Gap of a valence-bond solid of spin 3

An infinite chain repeats the sites A, B, of spins 3, 3. H = Σhᵢ has P(6) on AB and 3P(2) + 2P(3) + 3P(4) + P(5) + P(6) on BA, where P(J) projects two neighbours on total spin J. Bound the bulk gap Δ.

All bounds are rounded outwards (lower ones down, upper ones up). The percentage width comes from the printed bounds, as does the factor after “at least”, which is rounded down.

The ground state Ω has n = 1, 5 spin-½ singlets on AB, BA, which caps J at 5, 1, and is unique by the AKLT argument. With x = Sᵢ·Sᵢ₊₁:
AB: J = 0, 1, 2, 3, 4, 5, 6 has x = −12, −11, −9, −6, −2, 3, 9, so h = (x + 12)(x + 11)(x + 9)(x + 6)(x + 2)(x − 3)/7484400
BA: J = 0, 1, 2, 3, 4, 5, 6 has x = −12, −11, −9, −6, −2, 3, 9, so h = (x + 12)(x + 11)(223x⁴ − 860x³ − 11825x² + 690x + 121392)/2494800

Upper bounds. The single mode ΣuᵢSᵢᶻΩ is orthogonal to Ω. Sᵢᶻ raises a bond's total spin J by at most 1, so the bond costs K|uᵢ − uᵢ₊₁|², with K the product of the top J's probability, the mean squared matrix element and the first penalty. Correlations are ⟨SᵢᶻSⱼᶻ⟩ = (Sᵢ+1)(Sⱼ+1)/3 times −n/(n+2) for each bond between.
bond | J: probability | squared element | K | −n/(n+2)
AB | 0: 1/21, 1: 20/147, 2: 10/49, 3: 5/21, 4: 11/49, 5: 22/147 | 5 → 6: 13/22 | 13/147 | −1/3
BA | 0: 3/7, 1: 4/7 | 1 → 2: 5/2 | 30/7 | −5/7
For uᵢ = (−1)ⁱ a cell has energy 2572/147 and squared norm 88/3, so Δ ≤ 643/1078. Optimizing a plane wave that alters Ω's matrix-product tensors on 1, 2 sites (16, 184 parameters, 0.2 s) gives Δ ≤ 0.188, 0.155 at a phase per cell of 0. On 1 site, waves with Sᶻ = 0, 1, 2 give 0.188, 0.188, 1.01.

On three sites the penalized spins of the two bonds overlap by 6j symbols. The lowest sectors of h₁ + h₂ with several states in which both bonds can be penalized:
sites | total spin | bond spins | overlaps | least nonzero level
ABA | 3 | 6 × 2,3,4,5,6 | [[5√65/84,√91/42,3√13/154,√143/924,1/924]] | 0.6270
ABA | 4 | 6 × 2,3,4,5,6 | [[√65/12,√1001/66,√195/66,√55/132,1/132]] | (E − 1)(E − 3)(17424E⁴ − 121968E³ + 262209E² − 186091E + 28314) = 0, E = 0.2068
ABA | 5 | 6 × 2,3,4,5,6 | [[√1430/66,√2002/66,3√10/22,√110/66,1/33]] | 1
ABA | 6 | 6 × 3,4,5,6 | [[√462/33,3√6/11,2√33/33,1/11]] | 1
ABA | 7 | 6 × 4,5,6 | [[2√17/11,√187/22,5/22]] | 1
ABA | 8 | 6 × 5,6 | [[√3/2,1/2]] | 1
BAB has the same least levels as ABA.
Over all sectors, listed or not, the nonzero levels are at least 0.2067 on ABA and BAB. As H² ≥ Σ(hᵢ + hᵢ₊₁)² − Σhᵢ², and h² is at most its largest weight times h, H² ≥ γH holds with γ, set by BA, equal to 0.2067 + 0.2067 − 3, which is not positive.

Lower bounds. Let εₘ be the least nonzero level of m consecutive terms with open ends. Terms more than 1 apart commute, so their products are ≥ 0, and ‖h‖ ≤ 3. Squaring the block and adding its translates, as Knabe did, then gives Δ ≥ (mεₘ − 3)/(m − 1), which no length below makes positive. More flexibly, a semidefinite program makes Σᵢⱼhᵢhⱼ/(m − |i − j|) − γΣhᵢ/m + Y⊗1 − 1⊗Y ≥ 0 on the block, where Y acts on the excited states of m − 1 terms, within each total spin. Over all translates Y cancels and only distant products are missing, so H² ≥ γH and Δ ≥ γ.
m | largest matrix | εₘ ≥ | its total spin and sites | unknowns in Y | γ | seconds
2 | 7 | 0.2067 | 4, ABA | 6 | fails (≈ −1.1) | 0.07
3 | 33 | 0.1807 | 1, BABA | 188 | fails (≈ −0.021) | 0.5
4 | 189 | 0.1783 | 4, ABABA | 5778 | 0.129 | 56

What mattered at m = 4. Each version of that inequality is limited by a worst block state (uncertified), whose products at distance 0, 1, … add up to about the best γ, in units of its energy. With Y = 0 it has 20, 30, 30, 20% of its energy on successive terms (averaged over degenerate states), whereas Y forces equal shares, on average over where the block starts.
version | % of its energy in the leading parts of h | products by distance | γ
Y = 0 | AB(6): 72, BA(2): 20, BA(3): 7, BA(4): 1, the rest: <1 | 1.487, −1.853, 0.215, 0.005 | none
no products beyond distance 1 | AB(6): 70, BA(2): 21, BA(3): 8, BA(4): 1, the rest: <1 | 1.523, −1.869 | none
full | AB(6): 78, BA(2): 17, BA(3): 5, the rest: <1 | 1.398, −1.523, 0.246, 0.008 | 0.129

So 0.129 ≤ Δ ≤ 0.155, a width of 17% of the upper bound. The bound from the best explicit u above is too high by a factor of at least 3.8.